A bulk donor with Rashba coupling, in a Zeeman field

In effective atomic units, H = ½p² + 1.5(σ_xp_y − σ_yp_x) − ½σ_z − 1/r, with Pauli matrices σ. Enclose E, the second level with J_z = L_z + σ_z/2 = 1/2 and even parity in z, in the 3D continuum.

Bounds are rounded outwards (lower ones down, upper ones up). Gaps and percentages come from the printed numbers.

Without the attraction, H₀ has the lowest band ½p² − √((1.5p_y)² + (1.5p_x)² + 0.5²). At its minimum the spin makes an angle with the field whose cosine is 2/9, and the energy is E₀ = −1.5²/2 − 0.5²/4.5 = −85/72.

Giving 0.125p² to the attraction puts its second level in this sector, n = 2, at −0.125/0.25. Then the band of H₀ − 0.125p² starts at −1.5²/1.5 − 0.75·0.5²/4.5 = −37/24. Together, E ≥ −2.0417.

To prove E ≥ ε, show that H − ε has at most one negative eigenvalue. For a share t of the kinetic energy, write H − ε = [t(p² + λ²)/2 − 1/r] + W. The bracket is diagonal in the Sturmians, which are Coulomb functions with the common exponent λ and ⟨1/r⟩ = 1. Its entries are tλn − 1, with n = radial nodes + ℓ + 1, so only the first few are negative. If W ≥ 0, then W ≥ WP(PWP)⁻¹PW for any projector P (Aronszajn), and with P on a few Sturmians that leaves a finite matrix.

Now P takes all Sturmians with n ≤ N. The upper bound is Rayleigh–Ritz's in the same shells, with its own λ, and both are checked in interval arithmetic.
N | functions | λ | t | lower | upper | gap/binding | seconds, given λ
2 | 3 | 1.6 | 0.24 | −1.84 | −0.62 | 5.6 | 0.009
3 | 6 | 1.8 | 0.17 | −1.68 | −1.03 | 3.0 | 0.01
5 | 15 | 1.8 | 0.12 | −1.53 | −1.28 | 1.1 | 0.01
7 | 28 | 1.8 | 0.097 | −1.457 | −1.362 | 0.43 | 0.01
10 | 55 | 1.8 | 0.082 | −1.412 | −1.3935 | 0.084 | 0.01
14 | 105 | 1.8 | 0.078 | −1.40070 | −1.39940 | 0.0059 | 0.02
20 | 210 | 1.5 | 0.094 | −1.3999266 | −1.3999097 | 7.7e-5 | 0.05
28 | 406 | 1.5 | 0.094 | −1.399917797 | −1.399917757 | 1.8e-7 | 0.2
The binding energy obeys 0.219362201 ≤ E₀ − E ≤ 0.219362242, and relative gaps use its lower end. The earlier lower bound falls short of the best upper one by 293% (shared kinetic energy).

Keeping only the lowest angular momenta, at N = 20 and the same λ, with t searched afresh:
max ℓ | its weight in ψ at N = 28 (uncertified) | lower | upper
0 | 0.3609 | −1.86 | −0.62
1 | 0.2578 | −1.68 | −1.15
2 | 0.1911 | −1.60 | −1.28
3 | 0.0794 | −1.52 | −1.350
4 | 0.0597 | −1.472 | −1.374

The best Ritz function's moments (uncertified) are ⟨1/r⟩ ≈ 0.417, ⟨r⟩ ≈ 3.12, ⟨σ_xp_y − σ_yp_x⟩ ≈ −1.41 and ⟨σ_z⟩ ≈ 0.266.

Other levels, bounded the same way:
sector | level | lower | upper | level − E ≥ | ≤
J_z = −1/2, even in z | 1 | −1.94915 | −1.94914 | −0.54924 | −0.54922
J_z = 3/2, even in z | 1 | −1.64403 | −1.64402 | −0.24412 | −0.24410
J_z = −3/2, even in z | 1 | −1.60585 | −1.60584 | −0.20594 | −0.20592
J_z = 1/2, even in z | 1 | −2.08960 | −2.08959 | −0.68969 | −0.68967

Varying a factor on the coupling:
factor | E₀ | binding at least | at most
0.3 | −0.5 | 0.15400 | 0.15401
0.7 | −0.6646 | 0.23488 | 0.23489
1 | −85/72 | 0.21936 | 0.21937
1.4 | −2.233 | 0.21675 | 0.21679
So the binding energy isn't monotonic in it.